Building a superpotential for the Debye-screened Cornell potential for strangeonium, one function at a time

In the continuum in three dimensions, H = −2∇² + V(r), in GeV and GeV⁻¹, for two quarks of mass 0.5, with V(r) = −0.5e^(−0.1r)/r + 2(1 − e^(−0.1r)). Bound the lowest level E with ℓ = 2 and with ℓ = 4 by factorizing H. Errors are relative to the binding energy below V(∞) = 2.

Bounds are rounded outwards (lower ones down, upper ones up). Errors come from the printed numbers, unless stated otherwise.

For ℓ = 2 and any φ(r), let A = d/dr − 3/r + φ. On reduced radial functions H = 2A†A + L, where L = V + 2(φ′ + 6φ/r − φ²), so E ≥ inf L (Barta), as A†A ≥ 0. If the solution of Au = 0 has a finite norm and energy, it gives the upper bound ⟨L⟩. Maximizing inf L is a convex problem. Of 27 candidate terms, each step adds the one that does best and can be rounded and proved in interval arithmetic, with near ties going to the shorter formula. A few of the others, picked by rank, are compared with it, using unrounded and uncertified optima. The tables give each step's bounds, L at a few radii, and the time to round and prove the lower bound. Errors are measured from the middle of the node count's interval.

1. Alone, a constant leaves an error of 9.6%. Using 1/(20 + r) instead would make it 1.6 times as large, and using e^(−0.05r) instead would make it 1.7 times as large. With φ = 0.43, L = 5.16/r + 1.6302 − 0.5e^(−0.1r)/r − 2e^(−0.1r) ≥ 1.338, tightest at r ≈ 6.9. Here u = r³ exp(−0.43r).
2. Adding r e^(−0.05r) removes 97% of the error. That gain would be 97% as large with r e^(−0.0025r²), 66% with r/√(100 + r²) and under 1% with 1/r. With φ = 0.11 + 0.06186r e^(−0.05r), L = 1.32/r + 1.9758 + 0.86604e^(−0.05r) − 0.0334044r e^(−0.05r) − 0.5e^(−0.1r)/r − 2e^(−0.1r) − 0.0076533192r²e^(−0.1r) ≥ 1.3941, tightest at r ≈ 5.5 and 12. Here u = r³ exp(−0.11r + 24.744e^(−0.05r) + 1.2372r e^(−0.05r)).
3. Adding 1/(5 + r) removes 82% of the error. That gain would be 90% as large with r/(25 + r²), 60% with r e^(−0.2r) and under 1% with 1/r. With φ = 0.346 + 0.0395r e^(−0.05r) − 1.521/(5 + r), L = 4.152/r + 1.760568 + 0.553e^(−0.05r) − 0.058618r e^(−0.05r) − 0.5e^(−0.1r)/r − 2e^(−0.1r) − 0.0031205r²e^(−0.1r) − 18.252/(r(5 + r)) + 2.105064/(5 + r) + 0.240318r e^(−0.05r)/(5 + r) − 1.584882/(5 + r)² ≥ 1.39546, tightest at r ≈ 5.6 and 10.
4. Adding 1/(2 + r) removes 90% of the error. That gain would be 68% as large with 1/r. With φ = 0.505 + 0.02547r e^(−0.05r) − 3.0297/(5 + r) + 0.32272/(2 + r), φ′ = 0.0012735(20 − r)e^(−0.05r) + 3.0297/(5 + r)² − 0.32272/(2 + r)² and L ≥ 1.395725, tightest at r ≈ 3.1, 6.7 and 12.

A validated node count gives 1.395752938 < E < 1.395752939.
step | lower | error | upper | error | L(3) | L(5.3) | L(7.6) | L(10) | L(20) | time
1 | 1.338 | 9.6% | 1.407 | 1.9% | 1.745 | 1.371 | 1.343 | 1.392 | 1.614 | 7 ms
2 | 1.3941 | 0.27% | 1.395774 | 0.0035% | 1.4188 | 1.3942 | 1.3953 | 1.3948 | 1.4263 | 20 ms
3 | 1.39546 | 0.048% | 1.3957543 | 0.00023% | 1.39870 | 1.39551 | 1.39562 | 1.39548 | 1.4132 | 60 ms
4 | 1.395725 | 0.0046% | 1.395752971 | 5.4×10⁻⁶% | 1.395730 | 1.395750 | 1.395732 | 1.395740 | 1.39933 | 0.1 s

Refitting without one term multiplies the final unrounded error by 42 (a constant), 1000 (r e^(−0.05r)), 26 (1/(5 + r)) and 9.7 (1/(2 + r)). At step 4 the dual optimum (uncertified), the lowest-energy distribution that these terms can't rule out, puts probabilities 0.058, 0.650 and 0.292 at r ≈ 3.14, 6.59 and 11.6. Its ⟨r⟩ ≈ 7.85 and ⟨V⟩ ≈ 1.02 compare with the true 7.85 and 1.02.

For ℓ = 4, L = V + 2(φ′ + 10φ/r − φ²).

1. Alone, 1/(50 + r) leaves an error of 16%. Using a constant instead would make it about the same, and using e^(−0.02r) instead would make it 1.1 times as large. With φ = 27/(50 + r), L = 2 − 0.5e^(−0.1r)/r − 2e^(−0.1r) + 540/(r(50 + r)) − 1512/(50 + r)² ≥ 1.716, tightest at r ≈ 11. Here u = r⁵ (50 + r)⁻²⁷.
2. Adding e^(−0.1r) removes 99% of the error. That gain would be 97% as large with r e^(−0.05r). With φ = 39.7/(50 + r) − 0.723e^(−0.1r), L = 2 − 14.96e^(−0.1r)/r − 1.8554e^(−0.1r) − 1.045458e^(−0.2r) + 794/(r(50 + r)) + 114.8124e^(−0.1r)/(50 + r) − 3231.58/(50 + r)² ≥ 1.75496, tightest at r ≈ 7.7 and 14. Here u = r⁵ (50 + r)^(−39.7) exp(−7.23e^(−0.1r)).
3. Adding r e^(−0.05r) removes 68% of the error. That gain would be 97% as large with r/(400 + r²). With φ = 56/(50 + r) − 1.05e^(−0.1r) − 0.02488r e^(−0.05r), φ′ = −56/(50 + r)² + 0.105e^(−0.1r) + 0.001244(r − 20)e^(−0.05r) and L ≥ 1.75529, tightest at r ≈ 9.1 and 17.

A validated node count gives 1.755446470 < E < 1.755446471.
step | lower | error | upper | error | L(6) | L(9.3) | L(12) | L(16) | L(20) | time
1 | 1.716 | 16% | 1.767 | 4.7% | 1.982 | 1.739 | 1.718 | 1.754 | 1.803 | 8 ms
2 | 1.75496 | 0.20% | 1.7554551 | 0.0035% | 1.75628 | 1.75518 | 1.75511 | 1.75525 | 1.75813 | 40 ms
3 | 1.75529 | 0.064% | 1.75544712 | 0.00027% | 1.75810 | 1.75531 | 1.75539 | 1.75530 | 1.75540 | 60 ms

At step 3 the dual optimum (uncertified), the lowest-energy distribution that these terms can't rule out, puts probabilities 0.4963, 0.5028 and 0.0009 at r ≈ 9.31, 16.2 and 41.5. Its ⟨r⟩ ≈ 12.8 and ⟨V⟩ ≈ 1.40 compare with the true 12.8 and 1.40.

These factorizations alone put the excitation energy between 0.35953 and 0.35973.